Classical spins with Dzyaloshinskii–Moriya and off-diagonal terms on the simple cubic lattice, with J₁, D₁, J₂ and Γ₂

The infinite simple cubic lattice consists of the integer points (x, y, z), with metric R² = x² + y² + z². Each site has a classical unit vector S in three dimensions, and each pair of class 1 has the energy J₁ S·S′ + D₁ n·(S×S′) and each pair of class 2 has the energy J₂ S·S′ − Γ₂ n_αn_β(S_αS′_β + S_βS′_α). For the separation (x, y, z) from S to S′, n is the shortest integer vector along it, and α, β are the axes on which n is not zero.

class | R² | example | pairs per site
1 | 1 | (0,0,0) to (1,0,0) | 3
2 | 2 | (0,0,0) to (1,1,0) | 6

Bound the ground-state energy per site, E₀, for (J₁, D₁, J₂, Γ₂) = (2, −2, −3, −2), (−4, −3, 3, −2), (3, −4, 2, −2) and (−6, 4, −2, −3).

Decimal bounds are rounded outwards (lower ones down, upper ones up). Gaps come from the printed bounds.

The Luttinger–Tisza method relaxes |S| = 1 on every site to ⟨|S|²⟩ = 1 on average. The energy is then a quadratic form in Fourier modes, so E₀ ≥ min λ(k), where λ is the lowest eigenvalue of Λ = ½ Σ M e^(ik·r), summed over the separations r, with M the matrix of a bond S·MS′. Here k·r = ux + vy + wz. The nonzero upper entries are
Λ(x,x) = Λ(y,y) = Λ(z,z) = J₁(cos u + cos v + cos w) + 2J₂(cos u cos v + cos u cos w + cos v cos w)
Λ(x,y) = D₁ i sin w + 2Γ₂ sin u sin v
Λ(x,z) = −D₁ i sin v + 2Γ₂ sin u sin w
Λ(y,z) = D₁ i sin u + 2Γ₂ sin v sin w

Symmetric points of the zone, with some exact eigenvalues, are:
k₁ = (0°, 0°, 0°): 3J₁ + 6J₂ (×3)
k₂ = (180°, 0°, 0°): J₁ − 2J₂ (×3)
k₃ = (180°, 180°, 0°): −J₁ − 2J₂ (×3)
k₄ = (180°, 180°, 180°): 6J₂ − 3J₁ (×3)

For (2, −2, −3, −2), the largest singular value of M is √8 in class 1 and 5 in class 2, so term by term E₀ ≥ −3·√8 − 6·5 ≥ −38.49.
In floating point, λ = −12, 8, 4, −24 at the symmetric points. The least found is −24.1421, at k = (180°, 180°, 171.9°). A grid of N steps along each reciprocal period misses at most B(2π/N)²/8, where B sums bounds on Λ's second derivatives in those phases. With B = 66, the grids N = 8, 64, 8192 (refined only where needed, in interval arithmetic) have the least λ = −24, −24.1286, −24.1421, and so prove E₀ ≥ −29.1, −24.209, −24.1422, in 0.3 s.
Collinear spins with periods (1,1,0), (1,0,1), (0,1,1), pointing along [0,1,0] at (0,0,0); [0,−1,0] at (1,0,0), have energies per site, coupling by coupling, of (−6, 0, −18, 0) and E = −24. Coplanar spins at azimuth k·r on the site at r, with k = (180°, 180°, 171.9°), all at polar angle 90° (as whenever none is given), turning right-handedly about (0,0,1) and averaged over a common phase, have energies (−5.9800, −0.2818, −17.8803, 0) and E ≤ −24.1421. So −24.1422 ≤ E₀ ≤ −24.1421. Relative to the size of the upper bound, the gaps were 59% (terms) and 0.00041% (Luttinger–Tisza, all from the grid and rounding).

For (−4, −3, 3, −2), the largest singular value of M is 5 in class 1 and 5 in class 2, so term by term E₀ ≥ −3·5 − 6·5 = −45.
Here λ = 6, −10, −2, 30 at the symmetric points. The least found is −11, at k = (180°, 36.9°, 0°). With B = 72, the grids N = 8, 64, 8192 have the least λ = −10.9497, −10.9952, −11, and so prove E₀ ≥ −16.6, −11.082, −11.0001, in 1 s.
Coplanar spins, optimized in the 8-site cell with periods (1,0,0), (0,2,0), (0,1,4) (directions not listed), have energies (−2.8284, −2.1213, −6, 0) and E ≤ −10.9497. Coplanar spins with k = (180°, 36.9°, 0°), turning right-handedly about (0,1,0) and averaged over a common phase, have energies (−3.1987386, −1.8012607, −6, 0) and E ≤ −10.9999. So −11.0001 ≤ E₀ ≤ −10.9999. The gaps were 309% (terms) and 0.0018% (Luttinger–Tisza, all from the grid and rounding).

For (3, −4, 2, −2), the largest singular value of M is 5 in class 1 and 4 in class 2, so term by term E₀ ≥ −3·5 − 6·4 = −39.
Here λ = 21, −1, −7, 3 at the symmetric points. The least found is −9.0125, at k = (103°, 103°, 103°). With B = 57, the grids N = 8, 64, 8192 have the least λ = −8.9497, −9.0074, −9.0125, and so prove E₀ ≥ −13.4, −9.077, −9.0126, in 2 s. The eigenvector there is linearly polarized.
Coplanar spins, optimized in the 6-site cell with periods (1,0,0), (0,2,0), (0,0,3) (directions not listed), have energies (−1.5000, −3.4641, −4, 0) and E ≤ −8.9641. Coplanar spins with k = (0°, 126.9°, 180°), turning right-handedly about (0,1,0) and averaged over a common phase, have energies (−1.8012607, −3.1987386, −4, 0) and E ≤ −8.9999. So −9.0126 ≤ E₀ ≤ −8.9999. The gaps were 333% (terms) and 0.14% (Luttinger–Tisza).

For (−6, 4, −2, −3), the largest singular value of M is √52 in class 1 and 5 in class 2, so term by term E₀ ≥ −3·√52 − 6·5 ≥ −51.64.
Here λ = −30, −2, 10, 6 at the symmetric points. The least found is −30.5602, at k = (15.9°, 0°, 0°). With B = 78, the grids N = 8, 64, 8192 have the least λ = −30, −30.5583, −30.5602, and so prove E₀ ≥ −36.1, −30.653, −30.5603, in 0.4 s.
Parallel spins along (−1,0,0) have energies (−18, 0, −12, 0) and E = −30. Coplanar spins with k = (0°, 0°, −15.9°), turning right-handedly about (0,0,1) and averaged over a common phase, have energies (−17.77045, −1.09584, −11.69393, 0) and E ≤ −30.5602. So −30.5603 ≤ E₀ ≤ −30.5602. The gaps were 69% (terms) and 0.00033% (Luttinger–Tisza, all from the grid and rounding).